An off-centre donor in a flat parabolic wire and a perpendicular magnetic field

The confinement has ω_x = 1, and B = 2 lies along z. In effective atomic units and without spin, H = ½(p + A)² + ½(x − 2)² − 1/r, with A = (0, 2x). Enclose E, the second level, in the 2D continuum.

Bounds, including intermediate ones, are rounded outwards (lower ones down, upper ones up). Gaps and percentages come from the printed numbers.

Expanded, H = H₀ − 1/r with H₀ = ½p² + 2.5x² − 2x + 2x p_y + 2. Its normal modes have Ω⁴ − 5Ω² = 0, or Ω = 0 and 2.236. So its spectrum starts at E₀ ≈ 1.118.

Giving 0.045p² to the attraction puts its level n = 3/2 at −(2/9)/0.09. Then H₀ − 0.045p² has Ω⁴ − 4.55Ω² = 0, or Ω = 0 and 2.133; and a classical minimum of −72/55, so it's at least −0.2426. Together, E ≥ −2.7118.

To prove E ≥ ε, show that H − ε has at most one negative eigenvalue. For a share t of the kinetic energy, write H − ε = [t(p² + λ²)/2 − 1/r] + W. The bracket is diagonal in the Sturmians, which are Coulomb functions with the common exponent λ and ⟨1/r⟩ = 1. Its entries are tλn − 1, with n = radial nodes + |m| + ½, so only the first few are negative. If W ≥ 0, then W ≥ WP(PWP)⁻¹PW for any projector P (Aronszajn), and with P on a few Sturmians that leaves a finite matrix.

Now P takes all Sturmians with n ≤ N. The upper bound is Rayleigh–Ritz's in the same shells, with its own λ, and both are checked in interval arithmetic.
N | functions | λ | t | lower | upper | gap/binding | seconds, given λ
3/2 | 4 | 6 | 0.073 | −1.2 | 2.9 | 8.7 | 0.01
5/2 | 9 | 5 | 0.063 | −0.5 | 2.3 | 6.0 | 0.01
9/2 | 25 | 5 | 0.042 | 0.14 | 1.48 | 2.9 | 0.02
13/2 | 49 | 5 | 0.033 | 0.37 | 1.11 | 1.6 | 0.02
19/2 | 100 | 6 | 0.022 | 0.48 | 0.84 | 0.77 | 0.03
27/2 | 196 | 6 | 0.02 | 0.568 | 0.696 | 0.27 | 0.09
39/2 | 400 | 6 | 0.0177 | 0.630 | 0.6505 | 0.044 | 0.6
51/2 | 676 | 6 | 0.017 | 0.6459 | 0.6479 | 0.0043 | 1
With E₀ ≈ 1.11803, the binding energy obeys 0.4701 ≤ E₀ − E ≤ 0.4722, and relative gaps use its lower end. The earlier lower bound falls short of the best upper one by 715% (shared kinetic energy).

Keeping only the lowest angular momenta, at N = 27/2 and the same λ, with t searched afresh:
max abs(m) | its weight in ψ at N = 51/2 (uncertified) | lower | upper
0 | 0.0279 | −3.0 | 5.0
1 | 0.0212 | −1.0 | 2.5
2 | 0.0404 | −0.32 | 1.9
3 | 0.0754 | 0.03 | 1.44
4 | 0.1116 | 0.21 | 1.20

The best Ritz function's moments (uncertified) are ⟨1/r⟩ ≈ 0.604, ⟨x²⟩ ≈ 3.42, ⟨y²⟩ ≈ 0.969, ⟨x⟩ ≈ 1.76 and ⟨L_z⟩ ≈ −6.06.

Other levels, bounded the same way:
sector | level | lower | upper | level − E ≥ | ≤
all states | 1 | 0.03083 | 0.03085 | −0.61707 | −0.61505

Varying the offset, which leaves E₀ the same:
offset | binding at least | at most
0.2 | 0.79360 | 0.79364
1.2 | 0.66869 | 0.66929
2 | 0.4701 | 0.4722